Model of an ion on a combination sideband and a blue sideband: bounds on ⟨a†a⟩

A doublet (σz = ±1, σ₊ = σ₋† = |↑⟩⟨↓|) couples to untruncated oscillators a and b. In units of a's quantum,
H = a†a + b†b + 0.25σz + 0.4(abσ₊ + a†b†σ₋) + 0.8(a†σ₊ + aσ₋).
Enclose ⟨a†a⟩ in the lowest of the states that H connects to |0,0,↓⟩ (no quanta in a, none in b).

Bounds are rounded outwards (lower ones down, upper ones up), and pivots are rounded down. Widths come from the printed numbers.

abσ₊ annihilates |0,0,↓⟩, and a†σ₊ and a†b†σ₋ alternately generate |0,0,↓⟩, |1,0,↑⟩, |2,1,↓⟩, |3,1,↑⟩, |4,2,↓⟩, …. In this chain d(n) = ⟨n|H|n⟩ and β(n) = ⟨n−1|H|n⟩², counting sites from 0.
|2j,j,↓⟩: d(2j) = 2j + j − 0.25 = 3j − 0.25, β(2j) = 0.16j(2j).
|2j+1,j,↑⟩: d(2j+1) = (2j+1) + j + 0.25 = 3j + 1.25, β(2j+1) = 0.64(2j+1).
Thus d = −0.25, 1.25, 2.75, 4.25, 5.75, 7.25, 8.75, 10.25, … and β = 0, 0.64, 0.32, 1.92, 1.28, 3.2, 2.88, 4.48, ….

The lowest state is a trial state for H + εa†a, whose lowest level therefore obeys E(ε) ≤ E(0) + ε⟨a†a⟩. So E(0) is needed from above, and E(±ε) from below. The state ψ = (200, −91, 17, −5) has Σψ² = 48595 and Σdψ² = −10000 + 10351.25 + 794.75 + 106.25 = 1252.25, and the links subtract 2(18200√0.64 + 1547√0.32 + 85√1.92) ≥ 31105.7, so ⟨H⟩ ≤ (1252.25 − 31105.7)/48595 ≤ −0.6143. Its own value of a†a, (8281 + 578 + 75)/48595 ≈ 0.184, is no bound.

For ε = 0.05, d(2j) = 3.1j − 0.25 and d(2j+1) = 3.1j + 1.3. For any weight q > 0, a link can lower the energy by at most qψ(n)² + (β/q)ψ(n−1)², by a completed square. So H ≥ diag R, with R(n) = d(n) − q(n) − β(n+1)/q(n+1) and q(0) = 0. The weights q(2j) = 1.25(2j) and q(2j+1) = 1.25(2j+1) give
R(2j) = 3.1j − 0.25 − 1.25(2j) − 0.512 = 0.6j − 0.762,
R(2j+1) = 3.1j + 1.3 − 1.25(2j+1) − 0.128(j+1) = 0.472j − 0.078.
Beyond site 3, R(n) ≥ R(4) = 0.438 ≥ x = −0.6056, so there the pivots of H − x, eliminated inwards by p(n) = d(n) − x − β(n+1)/p(n+1), are at least q(n). From q(4) = 5, rounding down:
p(3): 5.0056 − 1.28/5 → 4.7496
p(2): 3.4556 − 1.92/4.7496 → 3.0513
p(1): 1.9056 − 0.32/3.0513 → 1.8007
p(0): 0.3556 − 0.64/1.8007 → 0.0001
All are positive, so E(0.05) ≥ −0.6056.

For ε = −0.05, d(2j) = 2.9j − 0.25 and d(2j+1) = 2.9j + 1.2. The same q gives R(2j) = 0.4j − 0.762 and R(2j+1) = 0.272j − 0.178. Beyond site 3, R(n) ≥ R(4) = 0.038 ≥ x = −0.6241, and from q(4) = 5:
p(3): 4.7241 − 1.28/5 → 4.4681
p(2): 3.2741 − 1.92/4.4681 → 2.8443
p(1): 1.8241 − 0.32/2.8443 → 1.7115
p(0): 0.3741 − 0.64/1.7115 → 0.0001
So E(−0.05) ≥ −0.6241.

Hence ⟨a†a⟩ ≥ (−0.6056 + 0.6143)/0.05 = 0.174 and ⟨a†a⟩ ≤ (−0.6143 + 0.6241)/0.05 = 0.196. With more digits in the energies, and ⟨a†a⟩ ≈ 0.185 as the scale:
last site kept | ε | lower | upper | width/⟨a†a⟩
1 | ±0.1 | −0.05 | 0.40 | 2.4
1 | ±0.01 | −1.96 | 2.31 | 23
1 | ±0.001 | −21.1 | 21.5 | 230
3 | ±0.1 | 0.175 | 0.196 | 0.11
3 | ±0.01 | 0.170 | 0.200 | 0.16
3 | ±0.001 | 0.04 | 0.33 | 1.6
7 | ±0.1 | 0.176 | 0.195 | 0.10
7 | ±0.01 | 0.1841 | 0.1859 | 0.0097
7 | ±0.001 | 0.18490 | 0.18509 | 0.0010

The curvature −E″(0) ≈ 0.18 adds about 0.18|ε| to the width at small ε, while errors in the energies are divided by |ε|. From the row with last site 7 and ε = ±0.001, 0.18490 ≤ ⟨a†a⟩ ≤ 0.18509.